Moment hierarchy for a compass-type model on a four-coordinated trigonal net, K = (1, 1)

Spins 1/2 with Pauli matrices σ = (X, Y, Z) sit on an infinite four-coordinated trigonal net. Its 3D cell has six sites (A1 to A6), and A5(1,0,0) is A5 shifted by (1,0,0) cells. Each cell's twelve bonds form two symmetry classes:
class 1, K₁ = 1: x-bonds A1–A2, A1–A5, A2–A5(1,0,0); y-bonds A3–A4, A3–A6(1,0,0), A4–A6 (making chains)
class 2, K₂ = 1: z-bonds A1–A3, A1–A3(0,0,1), A2–A4(0,1,0), A2–A4(1,0,1), A5–A6, A5–A6(0,1,0) (making chains)
H = Σ K σᵞᵢσᵞⱼ counts each bond once. Here γ is the bond's own axis. Bound the ground-state energy per site, e.

Bounds and proved ranges are rounded outwards (lower ends down, upper ends up). Gaps and percentages come from the printed numbers.

Let k₁, k₂ be the means of ⟨σᵞσᵞ⟩ over each class. Then e = k₁ + k₂. A symmetry that permutes the bonds' axes permutes X, Y and Z with them, by a rotation that includes time reversal if the permutation is odd. Squares give a first bound. Products are symmetrized, so that anticommuting strings cancel, and a string outside H is bounded by ±1.
Call A1 site 0 and A2, A5, A3, A3(0,0,1) sites 1 to 4, with T₁ = X₀X₁+X₀X₂ and T₂ = Z₀Z₃+Z₀Z₄. For V = 2.8 + T₁ + T₂,
  0 ≤ V² = 7.84 + 5.6 T₁ + 5.6 T₂ + T₁² + 2T₁T₂ + T₂².
On average T₁ = 2k₁, T₂ = 2k₂, T₁² ≤ 4, T₁T₂ = 0 and T₂² ≤ 4, so 11.2 k₁ + 11.2 k₂ ≥ −15.84.
Multiplying by 5/56 gives e ≥ −1.4143.

Any state bounds e from above. These repeat a unit along the given cell vectors, perhaps with commuting or disjoint gates on top, so that interval arithmetic can evaluate them on the infinite lattice.
optimized unit | repeated by | e ≤
six unentangled spins | (1,0,0) (0,1,0) (0,0,1) | −1 + 10⁻⁶
six spins with 12 commuting gates exp(−iθSᶻSᶻ), one a bond, in local axes | (1,0,0) (0,1,0) (0,0,1) | −1.1211
one 16-site and one 8-site cluster | (2,−1,2) (1,0,−1) (0,1,0) | −1.0913
one 16-site and one 8-site cluster joined by six 4-site gates | (1,1,−1) (1,−1,1) (1,−1,−1) | −1.1213

The matrix ⟨P†Q⟩ over any list of operators is positive semidefinite in every state. A ground state averaged over symmetries keeps its energy, so entries can be equated under translations and 12 point operations, and many vanish or coincide by spin symmetries and time reversal. Optimizing over the remaining entries, or moments, is a semidefinite program, whose dual certificate is verified in interval arithmetic. The list is centred on A1, with 1 included, and reach is the sum of an operator's sites' distances from the centre, in bonds. For example, with A1, A2, A3, A5 as sites 0 to 3, the matrix's real part includes
P \ Q | X₀ | X₁ | X₃ | iY₀Z₂
X₀ | 1 | k₁ | k₁ | −k₂
X₁ | k₁ | 1 | ⟨X₁X₃⟩ | 0
X₃ | k₁ | ⟨X₁X₃⟩ | 1 | 0
iY₀Z₂ | −k₂ | 0 | 0 | 1

rung | operators added (how many) | moments | e ≥ | relative gap to −1.1213 | uncertified k₁, k₂ | seconds
1 | X, Y, Z to reach 1 (15); H's own bond strings to reach 1 (4) | 4 | −1.4143 | 26% | −0.71, −0.71 | <0.1
2 | X, Y, Z to reach 5 (537); H's own bond strings to reach 8 (132) | 599 | −1.4143 | 26% | −0.71, −0.71 | 0.5
3 | other Pauli strings on bonds to reach 10 (2208) | 668 | −1.2161 | 8.5% | −0.61, −0.61 | 0.6
4 | products of spins two steps apart to reach 4 (594) | 1211 | −1.2003 | 7.0% | −0.60, −0.60 | 2
5 | three-spin products to reach 3 (486) | 1307 | −1.1812 | 5.3% | −0.59, −0.59 | 2
6 | H's own bond strings to reach 10 (276); products of spins two steps apart to reach 7 (2358); three-spin products to reach 7 (2322) | 4207 | −1.1762 | 4.9% | −0.59, −0.59 | 39
Three-spin products live on connected triples.

Starting from rung 5's −1.1812, each group of operators is either dropped or extended by one shell, and the extensions' gains were used to choose rung 6:
operators | e ≥ if dropped | next reach (how many) | moments | e ≥ if extended
X, Y, Z | −1.1977 | not run | – | –
H's own bond strings | −1.1828 | 9 (240) | 2015 | −1.1807
other Pauli strings on bonds | −1.1989 | not run | – | –
products of spins two steps apart | −1.1916 | 5 (954) | 1461 | −1.1807
three-spin products | −1.2003 | 5 (1080) | 1767 | −1.1804
Dropping three-spin products costs most, 0.0191 or 32% of that rung's gap. Of the extensions that were run, that of three-spin products gains most, 0.0008 or 1.3% of that rung's gap.

Rung 6 raises the −1.4143 worked out above to −1.1762, with a separate certificate that isn't printed. So −1.1762 ≤ e ≤ −1.1213, which is 0.1213 to 0.1762 below the unentangled state's −1. Diagonalizing 12 sites with periods (1,0,1) (1,−1,0) (0,1,−1) gives an uncertified −1.1869, which the lower bound rules out for the infinite lattice. Minimizing and maximizing a mean under rung 5 and e ≤ −1.1213 bounds it too.
symmetry-averaged mean | rung 6, uncertified | best trial state | proved range
k₁ | −0.589 | −0.246 | −0.942 to −0.179
k₂ | −0.587 | −0.875 | −0.942 to −0.179

At other values of K₂, rung 5 and a state with commuting gates, its repeating unit and angles chosen afresh for each row, give these bounds, beside the rung's uncertified means:
K₂ | e ≥ | e ≤ | relative gap | k₁ | k₂
0.25 | −1.0080 | −1.0077 | 0.030% | −0.99 | −0.06
0.5 | −1.0333 | −1.0310 | 0.22% | −0.96 | −0.14
0.75 | −1.0824 | −1.0690 | 1.3% | −0.88 | −0.26
1.25 | −1.3704 | −1.3480 | 1.7% | −0.30 | −0.86
1.5 | −1.5938 | −1.5821 | 0.74% | −0.21 | −0.92
2 | −2.0665 | −2.0620 | 0.22% | −0.14 | −0.96